Bottom of the lowest band, from local energies, in a face-centred orthorhombic lattice with space group Fddd

A particle in the infinite continuum has H = −∇² + V, where

V = −0.6 C₁
C₁ = sin(x + y) sin z + cos(x − y) cos z

The coordinates are the phases bᵢ·r of the conventional cell's reciprocal basis, so ∇² = ∂x² + 1.5∂y² + 2∂z², with energies in units of ħ²b₁²/2m. Reciprocal vectors G = (h, j, l) have integer entries that are all even or all odd, and |G|² = h² + 1.5j² + 2l². Bound the least energy E₀, which is measured from V's mean.

Bounds are rounded outwards (lower ones down, upper ones up). Percentages come from the printed numbers.

Term by term V ≥ −(0.6×2) = −1.2, and subdividing the cell proves V ≥ v = −0.849. To improve on E₀ ≥ −0.849, write H = (∇ + ∇S)†·(∇ + ∇S) + ε, with S real and periodic. Here ε = V + ∇²S − |∇S|² is the local energy of exp(−S). The first term is nonnegative and annihilates exp(−S), so min ε ≤ E₀ ≤ max ε (Barta).

Build S from C₁. Each symmetrized wave C below has −∇²C = tC, so its coefficient in ∇Cᵢ·∇Cⱼ is that in CᵢCⱼ times (tᵢ + tⱼ − t)/2.

wave | t | size at most
C₁ | 4.5 | 2
C₂ = sin 2x sin 2y | 10 | 1
C₃ = sin 2x sin 2z | 12 | 1
C₄ = sin 2y sin 2z | 14 | 1
C₅ = cos 2x cos 2y cos 2z | 18 | 1

C₁² = 1/2 + (1/2) C₂ + (1/2) C₃ + (1/2) C₄ + (1/2) C₅, so |∇C₁|² = 9/4 − (1/4) C₂ − (3/4) C₃ − (5/4) C₄ − (9/4) C₅

For S = s₁C₁, ε has mean −2.25 s₁², and its terms include C₁ times −0.6 − 4.5 s₁.

The coefficient −2/15 would make ∇²S cancel V. Tuned for a term-by-term estimate, S = −0.13 C₁ gives
ε = −0.038025 − 0.015 C₁ + 0.004225 C₂ + 0.012675 C₃ + 0.021125 C₄ + 0.038025 C₅.
The waves add up to at most 0.10605 in size, so E₀ ≥ −0.1441.

At (0, 0, π/2), ε ≈ −0.0761, and subdivision proves −0.0775 ≤ ε ≤ 0.022 everywhere.

Since min ε is concave in S, it can be maximized numerically, and then proved by subdivision. The listed waves join S in order of their terms' sizes in the last ε above. The shortfall is measured from the upper end of −0.03976075 ≤ E₀ ≤ −0.03976074, which Ritz's method and a Schur complement give in 681 fully symmetric functions (the ground state is positive, so it has that symmetry).

waves in S | rounded coefficient of C₁ | E₀ ≥ | relative shortfall | time
C₁ | −0.13 | −0.0774 | 95% | 49 ms
+ C₄, C₅ | −0.13 | −0.0527 | 33% | 0.3 s
+ C₂, C₃ | −0.13 | −0.0418 | 5.1% | 1.1 s
+ 5 more from the previous row's ε | −0.13 | −0.04007 | 0.78% | 0.5 s
+ 10 more from the previous row's ε | −0.13 | −0.039790 | 0.074% | 0.9 s
+ 20 more from the previous row's ε | −0.13 | −0.03976132 | 0.0015% | 1.1 s

The dual of the first row minimizes the energy over densities subject only to the uncertainty relation ⟨−∇²⟩ ≥ (81/16) ⟨C₁⟩²/⟨9/4 − (1/4) C₂ − (3/4) C₃ − (5/4) C₄ − (9/4) C₅⟩. These means are uncertified:

mean of | relaxed density | ground state
C₁ | 0.25 | 0.13
−∇² | 0.072 | 0.039

Second-order perturbation theory gives −0.6²×(1/2)/4.5 ≈ −0.04000, which is provably too low, by about 0.60% of |E₀|.